Onsager's lower bound for Tm³²⁺

Tm³²⁺ (rubidium-like thulium) has 37 electrons and a fixed nucleus, with H = Σᵢ(−½∇ᵢ² − 69/rᵢ) + W (continuum, nonrelativistic, atomic units), where W sums 1/rᵢⱼ over 666 pairs. Bound its lowest energy E by replacing W with a one-electron potential.

Bounds are rounded outwards (lower ones down, upper ones up). Gaps and percentages come from the printed numbers.

The Hartree–Fock determinant [Kr] 4d ²D gives E ≤ −12393. Its repulsion, 2862, is a spherical Hartree energy of 3085 less X = 223 for exchange and self-interaction. Dropping W leaves hydrogenic shells with 2, 8, 18 and 9 electrons, so E ≥ −69²(2/2 + 8/8 + 18/18 + 9/32) ≥ −15623.

Smear each electron into a unit cloud ∝ exp(−|x − xᵢ|²/s²). By Newton's theorem two clouds repel by at most 1/rᵢⱼ, and the 37 clouds minus any screening charge σ have positive Coulomb energy, a square that we drop. If σ is a sum of Gaussians with charges q and radii a,

W ≥ Σᵢu(rᵢ) − D,  u(r) = Σq erf(r/√(a² + s²))/r − 1/(√(2π)s),  D = ΣΣqq′/√(π(a² + a′²)).

The electrons are now independent, so E is at least the sum of the 37 lowest levels of −½∇² − 69/r + u, less D. One Gaussian, with q = 32.1, a = 0.15 and s = 0.05, makes u = 32.1 erf(r/√0.025)/r − 1/(0.05√(2π)) and D = 32.1²/(0.15√(2π)) ≤ 2740.50. Sturm counts bound the levels from below, per electron: 1s² −2161.30, 2s² −397.77, 2p⁶ −391.51, 3s² −127.33, 3p⁶ −121.09, 3d¹⁰ −106.46, 4s² −66.31, 4p⁶ −63.69, 4d −58.28, so E ≥ −10086.04 − 2740.50 ≥ −12827.

Mean radii run from 0.022 to 0.48, so let each electron take, at each r, the allowed s that makes u largest. Each row refits the parameters (the first four rows start from the later ones), and its gap is measured from −12393.

Gaussians in σ | total charge | allowed widths | E ≥ | gap | gap/X | seconds
1 | 32.1 | 0.05 | −12827 | 434 | 1.95 | 0.6
4 | 37.1 | 0.044 | −12750 | 357 | 1.60 | 0.7
4 | 37 | 0.028, 0.076 | −12655 | 262 | 1.17 | 0.6
4 | 37.15 | 0.024, 0.054, 0.13 | −12631 | 238 | 1.07 | 0.9
1 | 31.3 | all | −12738 | 345 | 1.55 | 0.4
2 | 34.9 | all | −12616 | 223 | 1.00 | 0.6
3 | 36.6 | all | −12604 | 211 | 0.946 | 1
4 | 37 | all | −12602 | 209 | 0.937 | 2

Of the first row's gap, more Gaussians alone remove 18%, free widths alone 21%, and both 52%.

With the single width 0.044, (q, a) = (1.5, 0.049), (4.4, 0.063), (17.5, 0.15), (13.7, 0.38) gives D ≤ 2866.83 and, per electron, the lower bounds 1s² −2136.93, 2s² −390.45, 2p⁶ −380.63, 3s² −125.30, 3p⁶ −119.23, 3d¹⁰ −105.80, 4s² −60.39, 4p⁶ −57.74, 4d −52.46, so E ≥ −9882.20 − 2866.83 ≥ −12750.

The last row's (q, a) = (1.7, 0.021), (5.7, 0.06), (17, 0.16), (12.6, 0.4) gives D ≤ 2985.54 (the unrounded sum of self-energies near 54.9, 216, 721, 158 and cross terms near 172, 202, 60.3, 640, 200, 561). At a few radii, with one term for each Gaussian and the smeared electron's self-energy last, adding the terms as rounded:

r | best s | u(r) | screened charge 69 − ru
0.01 | 0.015 | 71 + 103 + 119 + 36 − 27 = 302 | 66.0
0.02 | 0.017 | 60 + 100 + 119 + 35 − 23 = 291 | 63.2
0.05 | 0.026 | 32.8 + 82.1 + 114.7 + 35.3 − 15.3 = 249.6 | 56.5
0.1 | 0.041 | 17.0 + 54.1 + 103.4 + 34.6 − 9.7 = 199.4 | 49.1
0.2 | 0.069 | 8.5 + 28.4 + 76.1 + 32.4 − 5.8 = 139.6 | 41.1
0.5 | 0.18 | 3.40 + 11.40 + 33.89 + 22.50 − 2.22 = 68.97 | 34.5
1 | 0.42 | 1.70 + 5.70 + 16.97 + 12.41 − 0.95 = 35.83 | 33.2

Its lowest levels, beside those of the bare nucleus:

subshell | electrons | −69²/2n² | level ≥ | running sum
1s | 2 | −2381 | −2093.61 | −4187.22
2s | 2 | −595 | −382.59 | −4952.40
2p | 6 | −595 | −369.09 | −7166.94
3s | 2 | −265 | −122.06 | −7411.06
3p | 6 | −265 | −115.79 | −8105.80
3d | 10 | −265 | −103.94 | −9145.20
4s | 2 | −149 | −54.99 | −9255.18
4p | 6 | −149 | −52.27 | −9568.80
4d | 1 | −149 | −47.37 | −9616.17

So E ≥ −9616.17 − 2985.54 ≥ −12602, and the gap of 209 is 1.7% of the upper bound's size and 7.3% of the repulsion. Deleting each Gaussian in turn, without refitting, costs 51, 247, 798 and 163.

Evaluating each step in the determinant splits the gap (uncertified):

source | first row | last row
smearing | 204.7 | 92.0
square: clouds about their spherical mean | 151.2 | 114.9
square: that mean minus σ | 69.1 | 0.3
the rest: orbital relaxation, mesh and rounding | 9.0 | 1.8

The hole energy, u minus the potential of σ, stands in for exchange. Per electron:

orbital | ⟨r⟩ | s there | exchange | hole energy | ratio
1s | 0.022 | 0.017 | −24.1 | −36.8 | 1.5
2s | 0.093 | 0.039 | −9.73 | −17.0 | 1.7
2p | 0.079 | 0.035 | −9.66 | −18.9 | 2.0
3s | 0.24 | 0.082 | −4.72 | −8.50 | 1.8
3p | 0.22 | 0.075 | −4.57 | −8.96 | 2.0
3d | 0.20 | 0.069 | −4.32 | −9.47 | 2.2
4s | 0.48 | 0.17 | −2.08 | −4.17 | 2.0
4p | 0.48 | 0.17 | −1.83 | −4.24 | 2.3
4d | 0.47 | 0.17 | −1.80 | −4.26 | 2.4

Summed over the determinant's electrons, hole energies overshoot exchange by 25, 70, 85 and 21 in shells n = 1, 2, 3 and 4. The gap is 4.6 times the 4d orbital's binding energy, 45.9, far too coarse for ionization energies.